TM gap above band 4 of a rectangular photonic crystal of round rods, with plane group pg

Light in the plane of an infinite crystal obeys −∇²E = (2πν)² εE, for the field perpendicular to the plane, where ν is 1 over the vacuum wavelength. The cell is spanned by perpendicular vectors of lengths 1 and 1.5. With centres in fractional coordinates, ε = 12 in discs of radius 0.1 centred at (0.45, 0.45) and (0.55, 0.95); ε = 12 in discs of radius 0.21 centred at (0, 1/4) and (0, 3/4); and ε = 2 elsewhere. Bound max ν₄(k) and min ν₅(k) over the Brillouin zone.

Bounds, including that on |k|, are rounded outwards (lower ones down, upper ones up). So are the percentages that bound gap/midgap, which come from the printed bounds on ν.

Wave vectors are listed in the reciprocal basis, so exp(2πi G·r) is periodic for integers G = (h, j), and |G|² = h² + (4/9)j². The discs fill f = 2×π×0.1²/1.5 ≈ 0.04189 and 2×π×0.21²/1.5 ≈ 0.1847 of the cell. So ε has mean 4.266 and Fourier coefficients 10 × Σ f F S, where F = 2J₁(x)/x at x = 2π|G| × radius, and S is the mean of exp(−2πi G·r) over the centres. These are the first few, with each entry calculated from unrounded values:

G | G² | x | F | S | coefficient
(0, 1) | 4/9 | 0.42, 0.88 | 0.978, 0.906 | 0, 0 | 0
(1, 0) | 1 | 0.63, 1.32 | 0.951, 0.798 | −0.951, 1 | 1.094
(1, 1) | 13/9 | 0.76, 1.59 | 0.930, 0.717 | −0.095 + 0.294i, 0 | −0.037 + 0.115i
(0, 2) | 16/9 | 0.84, 1.76 | 0.915, 0.660 | 0.809 + 0.588i, −1 | −0.909 + 0.225i
(1, 2) | 25/9 | 1.05, 2.20 | 0.869, 0.506 | −0.769 − 0.559i, −1 | −1.214 − 0.203i
(2, 0) | 4 | 1.26, 2.64 | 0.815, 0.348 | 0.809, 1 | 0.920
(0, 3) | 4 | 1.26, 2.64 | 0.815, 0.348 | 0, 0 | 0

Write [g] for a function's matrix in the kept plane waves. Ritz's method, with [ε], gives upper bounds. By Cauchy–Schwarz, multiplication by a positive g is at least the operator that is [1/g]⁻¹ on those waves and 0 on the rest. Apply that to g = c − ε, with a constant c > 12. The omitted waves then decouple and see ε = c. So replacing [ε] by c − [1/g]⁻¹ gives lower bounds, so long as each omitted wave has |k + G|² ≥ cν².

Symmetry and time reversal leave 1/4 of the zone, a quadrilateral with corners Γ = (0, 0), Y = (0, 1/2), X = (1/2, 0) and S = (1/2, 1/2). There |k| ≤ 0.601, so c = (least omitted |G| − 0.601)²/0.54², rounded down, serves up to ν = 0.54. Where a coarse search puts the edges:

waves | next G² | c | ν₄ at (0, 1/4) | ν₅ at X | time
15 | 4 | 6.71 | ≤ 0.427, no lower bound | ≤ 0.463, no lower bound | 5 ms
47 | 97/9 | 24.6 | [0.402, 0.417] | [0.419, 0.435] | 18 ms
133 | 256/9 | 76.8 | [0.4127, 0.4145] | [0.4305, 0.4327] | 0.1 s
349 | 676/9 | 223 | [0.41392, 0.41429] | [0.43193, 0.43235] | 1.3 s

With 349 waves, the symmetry points and corners have:

k | vacuum ν² | ν₄ | ν₅
Γ | 0, 4/9 (×2), 1 (×2) | [0.413, 0.415] | [0.487, 0.488]
Y | 1/9 (×2), 1 (×2), 10/9 (×4) | [0.406, 0.408] | [0.503, 0.505]
X | 1/4 (×2), 25/36 (×4) | [0.409, 0.410] | [0.431, 0.433]
S | 13/36 (×4), 5/4 (×4) | [0.325, 0.326] | [0.490, 0.491]

The quadratic form is convex in k. So on a triangle, the top Ritz value in the centre's four lowest states is greatest at a corner, and bounds ν₄ from above. Five triangles give ν₄ ≤ 0.4440, as the worst cell keeps the better bound that the same test gave on a larger cell, from which it was cut:

corners | its ν there | bound kept from a larger cell
Γ, Y, (1/4, 1/4) | 0.4264, 0.4311, 0.3916 | –
Γ, (1/4, 0), (1/4, 1/4) | 0.4374, 0.3737, 0.3970 | –
(1/4, 0), X, (1/4, 1/4) | 0.3768, 0.4231, 0.3887 | –
(1/4, 1/4), Y, S | 0.3939, 0.4552, 0.3581 | 0.4440 on Γ, Y, S
(1/4, 1/4), X, S | 0.4016, 0.4302, 0.3423 | –

For ν₅, take the lower-bound form, replace it by its tangent in k at the centre, and add a large penalty, of rank four, on its own four lowest states there. The least eigenvalue is then at most ν₅², and concave in k, so it's least at a corner. Five triangles give ν₅ ≥ 0.4125:

corners | its ν there
Γ, Y, (1/4, 1/4) | 0.4746, 0.4857, 0.4522
Γ, (1/4, 0), (1/4, 1/4) | 0.4665, 0.4689, 0.4508
(1/4, 0), X, (1/4, 1/4) | 0.4664, 0.4144, 0.4565
(1/4, 1/4), Y, S | 0.4531, 0.4636, 0.4584
(1/4, 1/4), X, S | 0.4436, 0.4125, 0.4731

Now bisect the worst cell repeatedly, each half keeping its parent's bound if that is better.

triangles | max ν₄ ≤ | min ν₅ ≥ | gap/midgap ≥ | time
2 + 2 | 0.4588 | 0.3894 | not proved | 0.6 s
5 + 5 | 0.4440 | 0.4125 | not proved | 2.3 s
20 + 20 | 0.4220 | 0.4314 | 2.2% | 9.0 s
80 + 80 | 0.4146 | 0.4319 | 4.0% | 43 s
240 + 80 | 0.4144 | 0.4319 | 4.1% | 60 s

So 0.4144 < ν < 0.4319 has no TM mode. Conversely ν₄ ≥ 0.41392 at (0, 1/4) and ν₅ ≤ 0.43235 at X, which encloses both edges and limits the ratio to 4.4%. Before rounding, the cutoff's uncertainty in those two levels makes up 90% of the enclosures' combined width. Those two Ritz states hold 79% and 65% of their electric energy where ε = 12.

TE modes fill this gap: band 4 runs from below 0.361 at S to above 0.512 at Γ.

With 147 waves and other sizes:

radius | max ν₄ | min ν₅
0.085, 0.195 | [0.436, 0.440] | [0.452, 0.456]
0.095, 0.205 | [0.418, 0.422] | [0.437, 0.441]
0.105, 0.215 | [0.405, 0.409] | [0.422, 0.426]
0.115, 0.225 | [0.394, 0.398] | [0.407, 0.411]